Ising triangular-lattice fragment of five spins with a mode that reaches three spins

With Pauli matrices X, Y, Z, and no cut-off on the quanta, whose energy is the unit,
H = h + a†a + gV(a + a†), g = 0.4,
h = 0.25(X₁ + X₂ + X₃ + X₄ + X₅) + 0.25(Z₁Z₂ + Z₁Z₃ + Z₂Z₃ + Z₃Z₄ + Z₃Z₅ + Z₄Z₅),
V = Z₁ + Z₂ + Z₄.
Enclose the lowest energy E.

Bounds are rounded outwards (lower ones down, upper ones up). Gaps come from the printed numbers.

h has the lowest level −1.4854. With |A|² = A†A, dropping |a + gV|² leaves h − 0.16V² ≥ −2.396, where
V² = 3 + 2(Z₁Z₂ + Z₁Z₄ + Z₂Z₄).
The bound ignores the commutators
C = [h, V] = −0.5i(Y₁ + Y₂ + Y₄),
D = [V, C] = −X₁ − X₂ − X₄,
C†C = 0.75 + 0.5(Y₁Y₂ + Y₁Y₄ + Y₂Y₄).

Eigenstates have ⟨[H, Va]⟩ = ⟨(C − V)a − gV²⟩ = 0. Adding cg times this and its adjoint turns the square into |a + g(1 − c)V − gcC|², and leaves h − g²[(1 + c²)V² − c(1 − c)D + c²C†C]. Its lowest level, a lower bound on E for any c, is at least −2.392 at c = 0.02, −2.391 at 0.03, −2.389 at 0.05, −2.391 at 0.1 and −2.401 at 0.15 (near the best of eleven values tried, 10 ms in all). For c = 0.05 the operator is
h − 0.1604V² + 0.0076D − 0.0004C†C = −0.4815 + 0.2424(X₁ + X₂ + X₄) + 0.25(X₃ + X₅) − 0.0002(Y₁Y₂ + Y₁Y₄ + Y₂Y₄) − 0.0708Z₁Z₂ + 0.25(Z₁Z₃ + Z₂Z₃ + Z₃Z₄ + Z₃Z₅ + Z₄Z₅) − 0.3208(Z₁Z₄ + Z₂Z₄).

The adiabatic bound works with the coordinate q = (a + a†)/2 instead. The zero-point energy of an oscillator of frequency κ gives a†a ≥ (1 − κ²)q² − (1 − κ)/2, and what is left can be minimized at each q. The lowest level of h + 0.8qV is concave in q, so it lies above its chords, and its slope is at most 2.4 in size. At q = 0, ±0.2, …, ±1.4 it is at least −1.486, −1.65, −1.995, −2.407, −2.849, −3.304, −3.767, −4.234. With κ = 0.15 the worst piece is −0.989 − 2.315q + 0.9775q² − 0.425, at q ≈ 1.184, so E ≥ −2.785. A finer and wider grid gives −2.784 at κ = 0.15, and a coherent state at q = 1.15 gives E ≤ −2.327.

Ritz gives −1.864 with 1 quantum, −2.119 with 2, −2.313 with 4 and −2.345741 with 8. From below, E ≥ x if every 32×32 pivot Fₙ = h + n − x − (n + 1)g²VFₙ₊₁⁻¹V is positive, where a completed square shows Fₙ ≥ n/2 for large n. With that and Ritz at 20 quanta, E is in [−2.3458318, −2.3458317] (60 ms). Relative to the shift from h's level (≈ 0.860) the gaps are 5.8% (square), 5.0% (commutator) and 51% (adiabatic).

uncertified means | h | V² | D | C†C
lowest level at c = 0 | −1.13 | 7.92 | 1.34 | 0.52
at c = 0.05 | −1.12 | 7.99 | 1.29 | 0.53
Ritz state, with ⟨a†a⟩ ≈ 1.3 | −1.02 | 8.37 | 0.91 | 0.73

As g varies, with the lower bounds on the left:
g | square | commutator (c) | adiabatic (κ) | E | coherent state
0.1 | −1.516 | −1.513 (0.2) | −1.563 (0.85) | [−1.507, −1.506] | −1.485
0.2 | −1.626 | −1.617 (0.15) | −1.785 (0.55) | [−1.591, −1.590] | −1.494
0.3 | −1.889 | −1.879 (0.1) | −2.184 (0.3) | [−1.829, −1.828] | −1.766
0.4 | −2.396 | −2.389 (0.05) | −2.784 (0.15) | [−2.346, −2.345] | −2.327
0.6 | −4.102 | −4.100 (0.03) | −4.559 (0.1) | [−4.080, −4.079] | −4.076
0.8 | −6.592 | −6.591 (0.01) | −7.068 (0.05) | [−6.580, −6.579] | −6.578